Building Bazley's bound for ¹Σ⁺, ³Σ⁺ and ³Π in LiH₃⁴⁺ (line with spacings R, 2R/3 and R, R = 1.5 bohr)

Two electrons move in the continuum around fixed nuclei: Li, H(1), H(2) and H(3) lie on a line in that order, with spacings R, 2R/3 and R, where R = 1.5. In atomic units Ĥ = h₁ + h₂ + 1/r₁₂, with h = −∇²/2 − 3/r_Li − 1/r_H(1) − 1/r_H(2) − 1/r_H(3). Energies omit the nuclear repulsion, 1/1 + 1/1.5 + 3/1.5 + 1/2.5 + 3/2.5 + 3/4 ≈ 6.017. The point group is C∞v, of whose rotations about the z axis only multiples of 45° are used to sort the states. In each of the sectors ¹Σ⁺ (totally symmetric), ³Σ⁺ and ³Π (transforming like x), the levels are E₀ ≤ E₁ ≤ …, with each multiplet counted once. Which configurations carry the lower bound on E₀?

Bounds are rounded outwards (lower ones down, upper ones up). Gaps and percentages come from the printed numbers.

The states of h below −0.84 are counted by the eigenvalues above 1 of its Birman–Schwinger kernel. Expanding that in 2024 Sturmians, with a bound on the rest, shows that eigenvalue number 30 is at most 0.979, so there are only 29: 11×σ + 5×π + 3×δ + φ. Gaussian orbitals |i⟩ approximate those, and 2×π + 4×σ more, marked °, allow for correlation. Bounds on their residuals prove h ≥ Σ eᵢ|i⟩⟨i| − 0.84(1 − P), where P projects on all 37. These are the main ones used below, with their radius about the centre of charge, their mean inverse distance from each kind of centre (which shows where they sit) and their e:

orbital | √⟨r²⟩ | ⟨1/r_Li⟩ | ⟨1/r_H(1)⟩ | ⟨1/r_H(2)⟩ | ⟨1/r_H(3)⟩ | e
1σ | 1.42 | 2.98 | 0.69 | 0.41 | 0.25 | −5.835
2σ | 1.16 | 0.66 | 1.41 | 1.11 | 0.46 | −3.476
3σ | 1.98 | 0.56 | 0.75 | 0.94 | 0.80 | −2.498
1π | 1.80 | 0.77 | 0.65 | 0.46 | 0.29 | −2.360
4σ | 2.5 | 0.80 | 0.45 | 0.33 | 0.22 | −2.036
5σ | 2.6 | 0.50 | 0.60 | 0.71 | 0.76 | −1.824
2π | 2.3 | 0.50 | 0.55 | 0.57 | 0.41 | −1.760
6σ | 2.8 | 0.45 | 0.54 | 0.45 | 0.51 | −1.525
3π | 3.4 | 0.39 | 0.41 | 0.35 | 0.29 | −1.293
4π | 3.2 | 0.39 | 0.36 | 0.38 | 0.38 | −1.199
8σ | 4.3 | 0.39 | 0.29 | 0.24 | 0.18 | −1.106
6π° | 2.5 | 0.58 | 0.85 | 0.58 | 0.32 | −0.741
7π° | 2.4 | 1.35 | 0.58 | 0.39 | 0.26 | −0.491
13σ° | 2.9 | 1.28 | 0.59 | 0.51 | 0.33 | −0.315
14σ° | 3.2 | 0.91 | 0.57 | 0.83 | 1.14 | −0.204
15σ° | 2.3 | 2.21 | 0.78 | 0.51 | 0.64 | −0.108

Without repulsion a configuration has its bare energy, the sum of its e. A state with an electron outside P is only known to lie above −5.835 − 0.84 = −6.675, a ceiling on every bound from these orbitals. Bazley's projection restores part of the repulsion: by Cauchy–Schwarz, 1/r₁₂ is at least the operator that is (Q r₁₂ Q)⁻¹ on a set Q of configurations and 0 elsewhere, so that replacement lowers every level. A bound is set either by an eigenvalue of the matrix inside Q or by something left outside. Q starts from the lowest configuration. Each later step adds the lowest one outside if that holds the bound down, and otherwise the one that gains most at that step. The first few give a certificate: with their bare energies D on a diagonal and a rounded matrix M ≥ Q r₁₂ Q, completing squares in D + M⁻¹ − x leaves as many negative ones as there are eigenvalues below x. That is done with the exact M⁻¹ and shown rounded, without terms under 0.0005, and rounding M and x can leave it a little below the table's row for the same configurations. The conclusions use each table's last row, and not these short certificates.

¹Σ⁺ has 15·16/2 (σ⊗σ) + 7·8/2 (π⊗π) + 3·4/2 (δ⊗δ) + 1·2/2 (φ⊗φ) = 155 configurations. From above, 256 correlated Gaussians give −9.9745, which leaves 1.6955 to recover from bare (1σ)².

added to Q | its bare energy | bound set by | E₀ ≥ | recovered
(1σ)² | −5.835 − 5.835 = −11.670 | Q's matrix | −10.316 | 79.9%
1σ 4σ | −5.835 − 2.036 = −7.871 | Q's matrix | −10.288 | 81.5%
1σ 15σ° | −5.835 − 0.108 = −5.943 | Q's matrix | −10.273 | 82.4%
1σ 2σ | −5.835 − 3.476 = −9.311 | Q's matrix | −10.259 | 83.2%
1σ 8σ | −5.835 − 1.106 = −6.941 | Q's matrix | −10.250 | 83.8%
1σ 14σ° | −5.835 − 0.204 = −6.039 | Q's matrix | −10.238 | 84.5%
1σ 13σ° | −5.835 − 0.315 = −6.150 | Q's matrix | −10.219 | 85.6%
all 155 |  | Q's matrix | −10.121 | 91.4%

For the first three, with x = −10.275:

rows of M | rows of M⁻¹, to four decimals | diagonal of D + M⁻¹ − x
0.739  −0.182  −0.119 | 1.4051  0.1477  0.0967 | 0.0101
−0.182  1.834  −0.157 | 0.1477  0.5645  0.0539 | 2.9685
−0.119  −0.157  1.970 | 0.0967  0.0539  0.5177 | 4.8497

The quadratic form is about 4.850(v₃ + 0.020v₁ + 0.011v₂)² + 2.968(v₂ + 0.049v₁)² + 0.0010v₁². Outside Q nothing is below 1σ 2σ at −9.311, so E₀ ≥ −10.275, against the table's −10.273.

³Σ⁺ has 15·14/2 (σ⊗σ) + 7·6/2 (π⊗π) + 3·2/2 (δ⊗δ) = 129 configurations. From above, 256 correlated Gaussians give −8.7563, which leaves 0.5547 to recover from bare 1σ 2σ.

added to Q | its bare energy | bound set by | E₀ ≥ | recovered
1σ 2σ | −5.835 − 3.476 = −9.311 | Q's matrix | −8.806 | 91.0%
1σ 3σ | −5.835 − 2.498 = −8.333 | Q's matrix | −8.790 | 93.9%
1σ 6σ | −5.835 − 1.525 = −7.360 | Q's matrix | −8.786 | 94.6%
2σ 4σ | −3.476 − 2.036 = −5.512 | Q's matrix | −8.784 | 95.0%
2σ 13σ° | −3.476 − 0.315 = −3.791 | Q's matrix | −8.782 | 95.4%
2σ 3σ | −3.476 − 2.498 = −5.974 | Q's matrix | −8.780 | 95.7%
2σ 5σ | −3.476 − 1.824 = −5.300 | Q's matrix | −8.779 | 95.9%
all 129 |  | Q's matrix | −8.768 | 97.9%

For the first three, with x = −8.787:

rows of M | rows of M⁻¹, to four decimals | diagonal of D + M⁻¹ − x
1.981  −0.556  −0.183 | 0.5417  0.1165  0.0453 | 0.0177
−0.556  2.721  −0.351 | 0.1165  0.3980  0.0520 | 0.8520
−0.183  −0.351  3.094 | 0.0453  0.0520  0.3318 | 1.7588

The quadratic form is about 1.759(v₃ + 0.026v₁ + 0.030v₂)² + 0.850(v₂ + 0.135v₁)² + 0.0009v₁². Outside Q nothing is below 1σ 4σ at −7.871, so E₀ ≥ −8.787, against the table's −8.786.

³Π has 15·7 (σ⊗π) + 7·3 (π⊗δ) + 3·1 (δ⊗φ) = 129 configurations. From above, 256 correlated Gaussians give −7.5664, which leaves 0.6286 to recover from bare 1σ 1π.

added to Q | its bare energy | bound set by | E₀ ≥ | recovered
1σ 1π | −5.835 − 2.360 = −8.195 | Q's matrix | −7.616 | 92.1%
1σ 3π | −5.835 − 1.293 = −7.128 | Q's matrix | −7.610 | 93.1%
1π 4σ | −2.360 − 2.036 = −4.396 | Q's matrix | −7.606 | 93.7%
1σ 6π° | −5.835 − 0.741 = −6.576 | Q's matrix | −7.603 | 94.2%
1σ 7π° | −5.835 − 0.491 = −6.326 | Q's matrix | −7.599 | 94.8%
1σ 4π | −5.835 − 1.199 = −7.034 | 1σ 2π | −7.595 | 95.5%
1σ 2π | −5.835 − 1.760 = −7.595 | Q's matrix | −7.595 | 95.5%
all 129 |  | Q's matrix | −7.579 | 98.0%

For the first three, with x = −7.607:

rows of M | rows of M⁻¹, to four decimals | diagonal of D + M⁻¹ − x
1.728  −0.317  −0.184 | 0.5935  0.0574  0.0399 | 0.0055
−0.317  3.254  0.032 | 0.0574  0.3129  0.0002 | 0.7919
−0.184  0.032  2.688 | 0.0399  0.0002  0.3748 | 3.5858

The quadratic form is about 3.586(v₃ + 0.011v₁)² + 0.792(v₂ + 0.073v₁)² + 0.0009v₁². Outside Q nothing is below 1σ 2π at −7.595, so E₀ ≥ −7.607, against the table's −7.606.

Taking out of the full Q every configuration with an orbital of one symmetry lowers the bounds by:

orbitals | ¹Σ⁺ | ³Σ⁺ | ³Π
σ | 1.549 (to bare (1σ)²) | 0.543 (to bare 1σ 2σ) | 0.616 (to bare 1σ 1π)
π | 0.033 | 0.003 | 0.616 (to bare 1σ 1π)
δ | under 0.001 | under 0.001 | 0.003
φ | under 0.001 | unused | under 0.001

The full bounds took 46 s. In the vector that attains each (uncertified), the slack comes from the projected repulsion and from replacing h by e. Those two parts reach from the unrounded bound up to that vector's own true energy, and so need not add up to the gap to the Gaussians' upper bound. That gap is also given relative to the ionization energy (the ion's ground energy, from a separate trial function, less this level's upper bound: −5.833 + 9.974 = 4.141 for ¹Σ⁺, −5.833 + 8.756 = 2.923 for ³Σ⁺, −5.833 + 7.566 = 1.733 for ³Π).

sector | leading weights | true − projected repulsion | ⟨h₁ + h₂⟩ − bare | gap
¹Σ⁺ | (1σ)² 0.974, 1σ 2σ 0.012, 1σ 4σ 0.0059 | 1.6148 − 1.4600 = 0.1548 | 0.0133 | 0.1465 (3.5%)
³Σ⁺ | 1σ 2σ 0.974, 1σ 3σ 0.023, 1σ 6σ 0.00067 | 0.5214 − 0.5155 = 0.0059 | 0.0068 | 0.0117 (0.40%)
³Π | 1σ 1π 0.914, 1σ 2π 0.070, 1σ 3π 0.0089 | 0.5620 − 0.5529 = 0.0091 | 0.0072 | 0.0126 (0.73%)